Two-sided bounds on the π ionization energies of acenaphthylene

Acenaphthylene, C₁₂H₈, has the SMILES C1=Cc2cccc3cccc1c23, whose order numbers its heavy atoms. It is held planar, with these (y, z) in Å and their images under y → −y: C1 (−0.68, −2.38), C3 (1.16, −0.99), C4 (2.39, −0.36), C5 (2.43, 1.07), C6 (1.28, 1.84), C7 (0, 1.22), C12 (0, −0.18). Hydrogens lie on the outer bisectors, with C–H = 1.09 Å. Ĥ is the Coulomb Hamiltonian of 8 of its 12 valence π electrons (72 electrons in all are frozen) in 8 orbitals: π₃² π₄² π₅² π₆² of Hartree–Fock (RHF) in 6-31G, and the lowest 4 of the 6 virtual π combinations closest to the STO-3G space. Its rounded integrals define a finite-basis problem, not the continuum one. Energies are in eV, with totals counted from E(RHF) = −458.908 Eh. The Fock levels are π₃ −12.06 (18% each on C1 and C2), π₄ −8.68 (22% on C7), π₅ −8.14 (17% each on C11 and C3), π₆ −8.10 (24% each on C1 and C2), π₇ 3.21 (14% each on C6 and C8), π₈ 5.84, π₉ 8.09 (20% each on C1 and C2) and π₁₀ 8.22 (16% each on C6 and C8). Percentages are uncertified weights of orbitals on atoms and, below, of vectors in excitations i → a of the RHF determinant (only the largest are listed).

ψ is the lowest of 900 ¹A₁ states (in C₂v). Bound the vertical ionization energies I₁ ≤ I₂ ≤ …, counted within each symmetry, to ²B₁ and ²A₂ states of C₁₂H₈⁺ in the same orbitals, with trial spaces of up to n + 1 holes and n particles (1h, 2h1p, …) and sharp floors under higher levels. Bounds are rounded outwards. Widths are taken from the printed bounds; other table entries, intermediate steps and diagnostics use unrounded values.

As exceptions, the intervals for I + ε and comparisons between bounds come from the printed numbers. In the tables, the Ritz value θ₁ is an upper bound, and so is rounded up.

A converged Temple bound fixes ψ's energy at −1.6917. Counted from there, Ritz values θ_j are upper bounds on I_j. Let W be the Gram matrix of their residuals, with W₁₁ = σ₁². Let β_m be level m + 1, rounded down after an untimed diagonalization and proved by a Cholesky factorization, so that I_(m+1) ≥ β_m. If θ_m < β_m, the eigenvalues of the m×m matrix θ_j δ_jk − W_jk/√((β_m − θ_j)(β_m − θ_k)) are lower bounds on I₁ to I_m (Lehmann; Temple for m = 1).

²B₁ has 1182 states, beginning with 88% π₆ hole, 91% π₄ hole, 72% π₃ hole and 66% π₅ π₆ → π₇, and β₁ = 8.91, β₂ = 11.40 and β₃ = 13.47. The bare π₆ hole has θ = 8.096 + 1.692, and 24% of its variance is from 2h1p terms; its largest part is 11% π₄ π₅ π₆ → π₇ π₈. At 3h2p, θ₁ = 8.011, θ₂ = 8.983, W₁₁ = 3.814, W₂₂ = 2.339 and |W₁₂| = 0.02602. Temple gives I₁ ≥ 8.011 − 3.814/(8.91 − 8.011) ≈ 3.76. For m = 2 the diagonal is 8.011 − 3.814/3.389 = 6.89 and 8.983 − 2.339/2.417 = 8.02, and the coupling 0.02602/√(3.389×2.417) = 0.00909, so I₁ ≥ 6.88 and I₂ ≥ 8.01.
space | size | ms | θ₁ | σ₁ | I₁ ≥ (m = 1) | I₁ ≥ (m = 2) | I₁ ≥ (m = 3) | I₂ without β₁ | I₃ without β₂
1h | 3 | 3 | 9.79 | 5.83 | – | −15.75 | – | [−11.31, 10.38] | ≤ 13.76
2h1p | 35 | 2 | 9.03 | 4.76 | – | −9.63 | −14.43 | [2.80, 10.18] | [3.94, 12.62]
3h2p | 209 | 3 | 8.02 | 1.95 | 3.76 | 6.88 | 7.26 | [8.41, 8.99] | [8.82, 11.63]
4h3p | 591 | 15 | 7.93 | 1.15 | 6.58 | 7.54 | 7.68 | [8.60, 8.96] | [10.70, 11.45]
5h4p | 976 | 76 | 7.894 | 0.280 | 7.816 | 7.871 | 7.879 | [8.9051, 8.9144] | [11.337, 11.411]
6h5p | 1148 | 130 | 7.8926 | 0.117 | 7.8791 | 7.8886 | 7.8901 | [8.9093, 8.9139] | [11.3985, 11.4076]
At 3h2p, m = 3 is 5.6 times as tight as Temple.

²A₂ has 1170 states, beginning with 91% π₅ hole, 55% π₆² → π₇, 71% π₄ π₆ → π₇ and 53% π₅² → π₇, and β₁ = 12.77, β₂ = 13.73 and β₃ = 13.97. The bare π₅ hole has θ = 8.141 + 1.692, and 16% of its variance is from 2h1p terms; its largest part is 8.7% π₄² π₅ → π₈². At 2h1p, Temple gives I₁ ≥ 9.452 − 4.761²/(12.77 − 9.452) > 2.61.
space | size | ms | θ₁ | σ₁ | I₁ ≥ (m = 1) | I₁ ≥ (m = 2) | I₁ ≥ (m = 3)
1h | 1 | 1 | 9.84 | 5.35 | 0.08 | – | –
2h1p | 33 | 2 | 9.46 | 4.76 | 2.61 | – | –
3h2p | 203 | 3 | 8.40 | 1.64 | 7.78 | −26.87 | –
4h3p | 585 | 14 | 8.36 | 1.15 | 8.04 | 8.09 | 6.02
5h4p | 964 | 71 | 8.3162 | 0.219 | 8.3054 | 8.3073 | 8.3074
6h5p | 1136 | 120 | 8.3156 | 0.121 | 8.3122 | 8.3128 | 8.3129
At 6h5p, m = 3 is 1.3 times as tight as Temple. At 3h2p, m = 2 is 57 times looser than Temple.

The best bounds, including those from β, compare with Koopmans' theorem (ε is the Fock level, as rounded) as follows, for the distinct tabulated levels enclosed to within 2 eV:
state | largest part | I | width/I | Koopmans' −ε | I + ε
1 ²B₁ | 88% π₆ hole | [7.8901, 7.8926] | 0.032% | 8.10 | [−0.2099, −0.2074]
1 ²A₂ | 91% π₅ hole | [8.3129, 8.3156] | 0.032% | 8.14 | [0.1729, 0.1756]
2 ²B₁ | 91% π₄ hole | [8.91, 8.9139] | 0.044% | 8.68 | [0.2300, 0.2339]
3 ²B₁ | 72% π₃ hole | [11.40, 11.4076] | 0.067% | 12.06 | [−0.6600, −0.6524]